Binary alloy on the double hcp lattice, with V₁, V₁′, V₁″, V₄, ε_A and ε_B

The infinite double hcp lattice has sites (0,0,0), (0,0,2) of type A and (0,1,−1), (1,0,1) of type B, repeated with periods (1,1,0), (−1,2,0) and (0,0,4), with metric R² = x² + xy + y² + 2z². Each site has an occupation n = 0 or 1, and H = Σ V nᵢnⱼ, counting each pair once, with couplings labelled by symmetry class. A solute atom also costs ε_A on type A and ε_B on type B. A solute atom has n = 1, and a host atom n = 0.

class | R² | example | pairs per site
1 | 3 | (0,0,0) to (1,0,1), A–B | 3
1′ | 3 | (0,0,0) to (1,1,0), A–A | 3/2
1″ | 3 | (1,0,1) to (0,2,1), B–B | 3/2
4 | 9 | (0,0,0) to (2,1,1), A–B | 6

Bound the least energy per site E₀ at each concentration θ from 0 to 1, for (V₁, V₁′, V₁″, V₄, ε_A, ε_B) = (4, 2, 2, 3, 0, 3), (20, 17, 2, 4, 0, 4), (20, 11, 19, 7, 3, 0), (12, −3, 7, 12, 11, 0) and (6, 6, 5, 1, 5, 0).

With spatial averages θ = ⟨n⟩ and P = ⟨nᵢnⱼ⟩, the energy per site is E = 3V₁P₁ + (3/2)V₁′P₁′ + (3/2)V₁″P₁″ + 6V₄P₄ + (1/2)ε_A θ_A + (1/2)ε_B θ_B. An inequality that holds in every state of a small cluster can be averaged over all the cluster's symmetry images. That makes it a linear constraint on these moments in any configuration, periodic or not. Below, a, b, c, … are the values on a cluster's sites, in order, and brackets give the classes of their pairs. Coexisting domains of two structures attain the chord between their points (θ, E). Kanamori's method proves a chord to be E₀ by writing E minus the chord as a sum of nonnegative terms. Overall θ = (θ_A + θ_B)/2.

For (4, 2, 2, 3, 0, 3), E = (3/2)θ_B + 12P₁ + 3P₁′ + 3P₁″ + 18P₄. A search of periodic cells suggests these structures, with moments (θ_A, θ_B, P₁, P₁′, P₁″, P₄):
I: the pure host; (0, 0, 0, 0, 0, 0); θ = 0, E = 0
II: solute atoms only where 4x + 3z ≡ 0, 10 mod 12 (12-site cell, space group P6₃22); (1/3, 0, 0, 0, 0, 0); θ = 1/6, E = 0
III: solute atoms only at (0,0,0), (0,2,1), (0,0,2), (2,0,3), with periods (2,2,0), (−2,4,0), (0,0,4) (16-site cell, space group P6₃/mmc); (1/4, 1/4, 0, 0, 0, 0); θ = 1/4, E = 3/8
IV: solute atoms only where 4x + 3z ≡ 0, 2, 4, 10 mod 12 (12-site cell, space group P6₃22); (2/3, 0, 0, 1/3, 0, 0); θ = 1/3, E = 1
V: solute atoms on type A and host atoms on type B; (1, 0, 0, 1, 0, 0); θ = 1/2, E = 3
VI: host atoms only where 2x + 2y + 3z ≡ 1, 3 mod 6 (12-site cell, space group Cmcm); (1, 1/3, 1/3, 1, 0, 1/3); θ = 2/3, E = 27/2
VII: host atoms only at (0,0,0), (0,2,1), (0,0,2), (2,0,3), with periods (2,2,0), (−2,4,0), (0,0,4) (16-site cell, space group P6₃/mmc); (3/4, 3/4, 1/2, 1/2, 1/2, 1/2); θ = 3/4, E = 153/8
VIII: host atoms only where 2x + 2y + 3z ≡ 1 mod 6 (12-site cell, space group Cmcm); (1, 2/3, 2/3, 1, 1/3, 2/3); θ = 5/6, E = 25
IX: the pure solute; (1, 1, 1, 1, 1, 1); θ = 1, E = 75/2

Chord I–II is exact, as E = (3/2)θ_B + 12P₁ + 3P₁′ + 3P₁″ + 18P₄ ≥ 0.
On the tetrahedron a (0,0,0), b (1,1,0), c (−1,2,0), d (0,−1,1) [types AAAB; ad in class 1; ab, ac, bc in 1′; bd, cd in 4], the integer N = a+b+c+d has ⟨N⟩ = 3θ_A + θ_B and ⟨N²⟩ = 3θ_A + θ_B + 2P₁ + 6P₁′ + 4P₄, so (N−1)(N−2) ≥ 0 gives L₁ = 1 − 3θ_A − θ_B + P₁ + 3P₁′ + 2P₄ ≥ 0.
Chord II–III is exact, as E − ((9/2)θ − 3/4) = (3/4)L₁ + (45/4)P₁ + (3/4)P₁′ + 3P₁″ + (33/2)P₄ ≥ 0.
On the rhombus a (0,0,0), b (1,1,0), c (0,−1,1), d (1,0,1) [types AABB; ac, ad, bd in 1; ab in 1′; cd in 1″; bc in 4], N = a+b+c+d has ⟨N⟩ = 2θ_A + 2θ_B and ⟨N²⟩ = 2θ_A + 2θ_B + 6P₁ + 2P₁′ + 2P₁″ + 2P₄, so (N−1)(N−2) ≥ 0 gives L₂ = 1 − 2θ_A − 2θ_B + 3P₁ + P₁′ + P₁″ + P₄ ≥ 0.
Chord III–IV is exact, as E − ((15/2)θ − 3/2) = (3/4)L₁ + (3/4)L₂ + 9P₁ + (9/4)P₁″ + (63/4)P₄ ≥ 0.
Chord IV–V is exact, as E − (12θ − 3) = 3L₂ + (3/2)θ_B + 3P₁ + 15P₄ ≥ 0.
On (0,0,0), (2,1,1) [types AB; in class 4], L₃ = ⟨(1−a)(1−b)⟩ = 1 − θ_A − θ_B + P₄ ≥ 0.
On (0,0,0), (1,0,1) [types AB; in class 1], L₄ = ⟨(1−a)(1−b)⟩ = 1 − θ_A − θ_B + P₁ ≥ 0.
On the sites of L₂, N = a+b+c+d has ⟨N⟩ = 2θ_A + 2θ_B and ⟨N²⟩ = 2θ_A + 2θ_B + 6P₁ + 2P₁′ + 2P₁″ + 2P₄, so (N−2)(N−3) ≥ 0 gives L₅ = 3 − 4θ_A − 4θ_B + 3P₁ + P₁′ + P₁″ + P₄ ≥ 0.
Chord V–VI is exact, as E − (63θ − 57/2) = 15L₃ + 3L₄ + 3L₅ + (3/2)(1 − θ_A) ≥ 0.
On (0,0,0), (1,1,0) [types AA; in class 1′], L₆ = ⟨(1−a)(1−b)⟩ = 1 − 2θ_A + P₁′ ≥ 0.
On the tetrahedron a (0,0,0), b (3,−1,1), c (1,0,1), d (2,1,1) [types ABBB; ac in 1; bc, bd, cd in 1″; ab, ad in 4], N = a+b+c+d has ⟨N⟩ = θ_A + 3θ_B and ⟨N²⟩ = θ_A + 3θ_B + 2P₁ + 6P₁″ + 4P₄, so (N−2)(N−3) ≥ 0 gives L₇ = 3 − 2θ_A − 6θ_B + P₁ + 3P₁″ + 2P₄ ≥ 0.
Chord VI–VII is exact, as E − ((135/2)θ − 63/2) = (63/4)L₃ + 9L₄ + (3/4)L₅ + (9/4)L₆ + (3/4)L₇ ≥ 0.
On (1,0,1), (0,2,1) [types BB; in class 1″], L₈ = ⟨(1−a)(1−b)⟩ = 1 − 2θ_B + P₁″ ≥ 0.
Chord VII–VIII is exact, as E − ((141/2)θ − 135/4) = (33/2)L₃ + (45/4)L₄ + 3L₆ + (3/4)L₇ + (3/4)L₈ ≥ 0.
Chord VIII–IX is exact, as E − (75θ − 75/2) = 18L₃ + 12L₄ + 3L₆ + 3L₈ + (3/2)(1 − θ_A) ≥ 0.

The formation energies E − (75/2)θ are −25/4 (II), −9 (III), −23/2 (IV), −63/4 (V), −23/2 (VI), −9 (VII) and −25/4 (VIII). A linear program at fixed θ also bounds E₀, starting from the range that the one-site moments leave each term alone (Fréchet's inequalities). The table gives its bound at the θ of II, III, IV, V, VI, VII and VIII as larger clusters are admitted, and the worst gap there, relative to the 27/4 by which V beats a random arrangement with the same θ, which has E = 39/4.

θ | 1/6 | 1/4 | 1/3 | 1/2 | 2/3 | 3/4 | 5/6 | gap
each term alone (Fréchet) | 0 | 0 | 1/4 | 3/4 | 51/4 | 75/4 | 25 | 33%
plus L on ≤ 4 sites | 0 | 3/8 | 1 | 3 | 27/2 | 153/8 | 25 | 0

For (20, 17, 2, 4, 0, 4), E = 2θ_B + 60P₁ + (51/2)P₁′ + 3P₁″ + 24P₄. The candidates are:
I: θ = 0, E = 0
II: θ = 1/6, E = 0
III: θ = 1/4, E = 1/2
X: host atoms on type A and solute atoms on type B; (0, 1, 0, 0, 1, 0); θ = 1/2, E = 5
XI: host atoms only where 2x + 3z ≡ 0, 2 mod 6 (12-site cell, space group P6₃/mcm); (1/3, 1, 1/3, 0, 1, 1/3); θ = 2/3, E = 33
XII: host atoms only where 4x + 3z ≡ 0, 2 mod 12 (12-site cell, space group P6₃22); (2/3, 1, 2/3, 1/3, 1, 2/3); θ = 5/6, E = 139/2
IX: θ = 1, E = 229/2

Chord I–II is exact, as E = 2θ_B + 60P₁ + (51/2)P₁′ + 3P₁″ + 24P₄ ≥ 0.
Chord II–III is exact, as E − (6θ − 1) = L₁ + 59P₁ + (45/2)P₁′ + 3P₁″ + 22P₄ ≥ 0.
Chord III–X is exact, as E − (18θ − 4) = L₁ + 3L₂ + 50P₁ + (39/2)P₁′ + 19P₄ ≥ 0.
Chord X–XI is exact, as E − (168θ − 79) = L₁ + (7/3)L₃ + (59/3)L₅ + (17/6)P₁′ + (50/3)(1 − P₁″) ≥ 0.
On (2,−1,0), (0,0,0), (1,1,0) [types AAA; all pairs in class 1′], (a+b+c−1)(a+b+c−2) ≥ 0 gives L₉ = 1 − 3θ_A + 3P₁′ ≥ 0.
Chord XI–XII is exact, as E − (219θ − 113) = 24L₃ + 60L₄ + 3L₈ + (17/2)L₉ + (35/2)(1 − θ_B) ≥ 0.
Chord XII–IX is exact, as E − (270θ − 311/2) = 24L₃ + 60L₄ + (51/2)L₆ + 3L₈ + 43(1 − θ_B) ≥ 0.
The formation energies E − (229/2)θ are −229/12 (II), −225/8 (III), −209/4 (X), −130/3 (XI) and −311/12 (XII).

For (20, 11, 19, 7, 3, 0), E = (3/2)θ_A + 60P₁ + (33/2)P₁′ + (57/2)P₁″ + 42P₄. The candidates are:
I: θ = 0, E = 0
XIII: solute atoms only where 2y + 3z ≡ 1 mod 6 (12-site cell, space group Cmcm); (0, 1/3, 0, 0, 0, 0); θ = 1/6, E = 0
III: θ = 1/4, E = 3/8
V: θ = 1/2, E = 18
VI: θ = 2/3, E = 52
VIII: θ = 5/6, E = 191/2
IX: θ = 1, E = 297/2

Chord I–XIII is exact, as E = (3/2)θ_A + 60P₁ + (33/2)P₁′ + (57/2)P₁″ + 42P₄ ≥ 0.
On the sites of L₇, N = a+b+c+d has ⟨N⟩ = θ_A + 3θ_B and ⟨N²⟩ = θ_A + 3θ_B + 2P₁ + 6P₁″ + 4P₄, so (N−1)(N−2) ≥ 0 gives L₁₀ = 1 − θ_A − 3θ_B + P₁ + 3P₁″ + 2P₄ ≥ 0.
Chord XIII–III is exact, as E − ((9/2)θ − 3/4) = (3/4)L₁₀ + (237/4)P₁ + (33/2)P₁′ + (105/4)P₁″ + (81/2)P₄ ≥ 0.
Chord III–V is exact, as E − ((141/2)θ − 69/4) = (33/2)L₂ + (3/4)L₁₀ + (39/4)P₁ + (39/4)P₁″ + 24P₄ ≥ 0.
Chord V–VI is exact, as E − (204θ − 84) = (83/4)L₃ + (79/4)L₅ + (3/4)L₁₀ + (13/4)(1 − P₁′) + (13/2)P₁″ ≥ 0.
Chord VI–VIII is exact, as E − (261θ − 122) = 23L₃ + (101/2)L₄ + (33/2)L₆ + (19/2)L₇ + (7/2)(1 − θ_A) ≥ 0.
Chord VIII–IX is exact, as E − (318θ − 339/2) = 42L₃ + 60L₄ + (33/2)L₆ + (57/2)L₈ + (45/2)(1 − θ_A) ≥ 0.
The formation energies E − (297/2)θ are −99/4 (XIII), −147/4 (III), −225/4 (V), −47 (VI) and −113/4 (VIII).

For (12, −3, 7, 12, 11, 0), E = (11/2)θ_A + 36P₁ − (9/2)P₁′ + (21/2)P₁″ + 72P₄. The candidates are:
I: θ = 0, E = 0
XIII: θ = 1/6, E = 0
V: θ = 1/2, E = 1
VI: θ = 2/3, E = 37
VIII: θ = 5/6, E = 153/2
IX: θ = 1, E = 239/2

On the sites of L₆, L₁₁ = ⟨b(1−a)⟩ = θ_A − P₁′ ≥ 0.
Chord I–XIII is exact, as E = (9/2)L₁₁ + θ_A + 36P₁ + (21/2)P₁″ + 72P₄ ≥ 0.
Chord XIII–V is exact, as E − (3θ − 1/2) = (1/2)L₁₀ + (9/2)L₁₁ + (71/2)P₁ + 9P₁″ + 71P₄ ≥ 0.
Chord V–VI is exact, as E − (216θ − 107) = 71L₃ + (71/2)L₄ + (1/2)L₁₀ + (9/2)L₁₁ + 9P₁″ ≥ 0.
Chord VI–VIII is exact, as E − (237θ − 121) = 65L₃ + (65/2)L₄ + (7/2)L₇ + (17/2)(1 − θ_A) + (9/2)(1 − P₁′) ≥ 0.
Chord VIII–IX is exact, as E − (258θ − 277/2) = 72L₃ + 36L₄ + (21/2)L₈ + (31/2)(1 − θ_A) + (9/2)(1 − P₁′) ≥ 0.
The formation energies E − (239/2)θ are −239/12 (XIII), −235/4 (V), −128/3 (VI) and −277/12 (VIII).

For (6, 6, 5, 1, 5, 0), E = (5/2)θ_A + 18P₁ + 9P₁′ + (15/2)P₁″ + 6P₄. The candidates are:
I: θ = 0, E = 0
XIII: θ = 1/6, E = 0
III: θ = 1/4, E = 5/8
XIV: solute atoms only where 2y + 3z ≡ 1, 3 mod 6 (12-site cell, space group Cmcm); (0, 2/3, 0, 0, 1/3, 0); θ = 1/3, E = 5/2
X: θ = 1/2, E = 15/2
XI: θ = 2/3, E = 49/3
VII: θ = 3/4, E = 177/8
XII: θ = 5/6, E = 169/6
IX: θ = 1, E = 43

Chord I–XIII is exact, as E = (5/2)θ_A + 18P₁ + 9P₁′ + (15/2)P₁″ + 6P₄ ≥ 0.
Chord XIII–III is exact, as E − ((15/2)θ − 5/4) = (5/4)L₁₀ + (67/4)P₁ + 9P₁′ + (15/4)P₁″ + (7/2)P₄ ≥ 0.
On the regular tetrahedron a (0,0,0), b (0,−1,1), c (1,0,1), d (−1,1,1) [types ABBB; ab, ac, ad in 1; bc, bd, cd in 1″], N = a+b+c+d has ⟨N⟩ = θ_A + 3θ_B and ⟨N²⟩ = θ_A + 3θ_B + 6P₁ + 6P₁″, so (N−1)(N−2) ≥ 0 gives L₁₂ = 1 − θ_A − 3θ_B + 3P₁ + 3P₁″ ≥ 0.
Chord III–XIV is exact, as E − ((45/2)θ − 5) = (15/4)L₂ + (9/8)L₁₀ + (1/8)L₁₂ + (21/4)P₁ + (21/4)P₁′ ≥ 0.
On (0,0,0), (0,−1,1), (1,0,1) [types ABB; ab, ac in 1; bc in 1″], (a+b+c−1)(a+b+c−2) ≥ 0 gives L₁₃ = 1 − θ_A − 2θ_B + 2P₁ + P₁″ ≥ 0.
On the octahedron a (2,−1,0), b (0,0,0), c (1,1,0), d (1,0,1), e (2,1,1), f (0,2,1) [types AAABBB], add these lines, whose means follow the arrows:
  −(a + b) − 2c → −4θ_A
  −2(d + e + f) → −6θ_B
  ad + bd + cd + ce + cf → 5P₁
  ac + bc → 2P₁′
  de + df + ef → 3P₁″
  af + be → 2P₄
Over 2⁶ states the least sum is −3, so L₁₄ = 3 − 4θ_A − 6θ_B + 5P₁ + 2P₁′ + 3P₁″ + 2P₄ ≥ 0.
Chord XIV–X is exact, as E − (30θ − 15/2) = 4L₂ + (1/2)L₁₃ + L₁₄ + 3P₁′ ≥ 0.
On the regular tetrahedron a (2,−1,0), b (0,0,0), c (1,1,0), d (1,0,1) [types AAAB; ad, bd, cd in 1; ab, ac, bc in 1′], N = a+b+c+d has ⟨N⟩ = 3θ_A + θ_B and ⟨N²⟩ = 3θ_A + θ_B + 6P₁ + 6P₁′, so (N−1)(N−2) ≥ 0 gives L₁₅ = 1 − 3θ_A − θ_B + 3P₁ + 3P₁′ ≥ 0.
Chord X–XI is exact, as E − (53θ − 19) = (3/8)L₁ + (21/4)L₅ + (9/4)L₈ + (5/8)L₁₅ + (3/4)P₁′ ≥ 0.
On the sites of L₁₅, N = a+b+c+d has ⟨N⟩ = 3θ_A + θ_B and ⟨N²⟩ = 3θ_A + θ_B + 6P₁ + 6P₁′, so (N−2)(N−3) ≥ 0 gives L₁₆ = 3 − 6θ_A − 2θ_B + 3P₁ + 3P₁′ ≥ 0.
Chord XI–VII is exact, as E − ((139/2)θ − 30) = (21/4)L₃ + (15/2)L₄ + (3/4)L₅ + (27/4)L₈ + (11/4)L₁₆ ≥ 0.
Chord VII–XII is exact, as E − ((145/2)θ − 129/4) = 6L₃ + (39/4)L₄ + (3/4)L₆ + (15/2)L₈ + (11/4)L₁₆ ≥ 0.
Chord XII–IX is exact, as E − (89θ − 46) = 6L₃ + 18L₄ + 9L₆ + (15/2)L₈ + (11/2)(1 − θ_B) ≥ 0.
The formation energies E − 43θ are −43/6 (XIII), −81/8 (III), −71/6 (XIV), −14 (X), −37/3 (XI), −81/8 (VII) and −23/3 (XII).

The searches whose results were kept took 0.9 s.